Ground state of a quantum tree with four Dirichlet ends

The wires are BD of length 2; AC, DE, DF, BO, CO of length 3; AB, AO, CO of length 6. On each, the Hamiltonian is −d²/dx². At an end marked O, ψ = 0. At the vertices A to F, ψ is continuous and its outgoing slopes add up to zero. Bound the lowest level λ₁.

Bounds are rounded outwards (lower ones down, upper ones up), and the tabulated energies are rounded up. Gaps come from the printed bounds.

The total length is 35, and cutting BD, DE or DF would isolate a part from O, so rearrangement onto an interval with one free end gives λ₁ ≥ π²/4900 ≥ 0.00201.

The torsion function w solves −w″ = 1. Its vertex values, named after the vertices, obey Σ(own − neighbour's)/ℓ = Σℓ/2, summed over a vertex's wires, of lengths ℓ:

4A − B − 2C = 45
−A + 6B − 3D = 33
−2A + 5C = 36
−3B + 7D − 2E − 2F = 24
−2D + 2E = 9
−2D + 2F = 9

So (A, B, C, D, E, F) = (2532, 2994, 1632, 4198, 4585, 4585)/86.

wire | ℓ | w, with x from the first end | maximum | ∫w | ∫w²
AB | 6 | 1266/43 + 335x/86 − x²/2 | 37.03 at x = 335/86 | 9063/43 | 7429.0
AC | 3 | 1266/43 − 171x/86 − x²/2 | 1266/43 at A | 74.9 | 1896.6
BD | 2 | 1497/43 + 8x − x²/2 | 2099/43 at D | 84.3 | 3585.5
DE | 3 | 2099/43 + 3x − x²/2 | 53.31 at E | 6684/43 | 8059.5
DF | 3 | 2099/43 + 3x − x²/2 | 53.31 at F | 6684/43 | 8059.5
AO | 6 | 1266/43 − 82x/43 − x²/2 | 1266/43 at A | 4572/43 | 2328.4
BO | 3 | 1497/43 − 869x/86 − x²/2 | 1497/43 at B | 54.5 | 1292.4
CO | 6 | 816/43 − 7x/43 − x²/2 | 816/43 at C | 3222/43 | 1126.6
CO | 3 | 816/43 − 415x/86 − x²/2 | 816/43 at C | 30.7 | 404.8

For a positive function, the least value of −w″/w is a lower bound (Barta), so λ₁ ≥ 1/max w ≥ 0.01875. As a trial state, w gives λ₁ ≤ ∫w/∫w² ≈ 947.3/34182, at most 0.02772.

Grounding one more vertex (ψ = 0 there) gives a lowest level of at most λ₂. The new torsion function peaks at 87/2 for A, 18.58 for B, 1097/22 for C, 21.84 for D, 26.32 for E and 26.32 for F. With B grounded it has A = 297/16, C = 117/8, D = 14, E = 37/2, F = 37/2 and peaks on AC, so Barta gives λ₂ ≥ 0.0538.

With more digits, the energy of w is 947.266/34182.3 ≈ 0.0277122, and its variance is 35/34182.3 − 0.0277122² ≈ 0.00025596. Temple's bound is 0.0277122 − 0.00025596/(0.0538 − 0.0277122), so λ₁ ≥ 0.01790, no better than Barta's 0.01875. Each further step solves −v″ = w and replaces w by v. The table gives its energy and variance, and Temple's bound both with λ₂ ≥ 0.0538 and with λ₂ ≥ 0.0673, which an exact count of levels proves.

step | upper | variance | lower, with 0.0538 | with 0.0673 | smaller gap/upper | time so far
1 | 0.027713 | 0.00025596 | 0.01790 | 0.02124 | 23% | <1 ms
2 | 0.025244 | 1.59×10⁻⁵ | 0.02468 | 0.02486 | 1.5% | 1 ms
3 | 0.0249295 | 2.1×10⁻⁶ | 0.024856 | 0.024879 | 0.20% | 3 ms
4 | 0.02488685 | 2.86×10⁻⁷ | 0.0248769 | 0.0248801 | 0.027% | 4 ms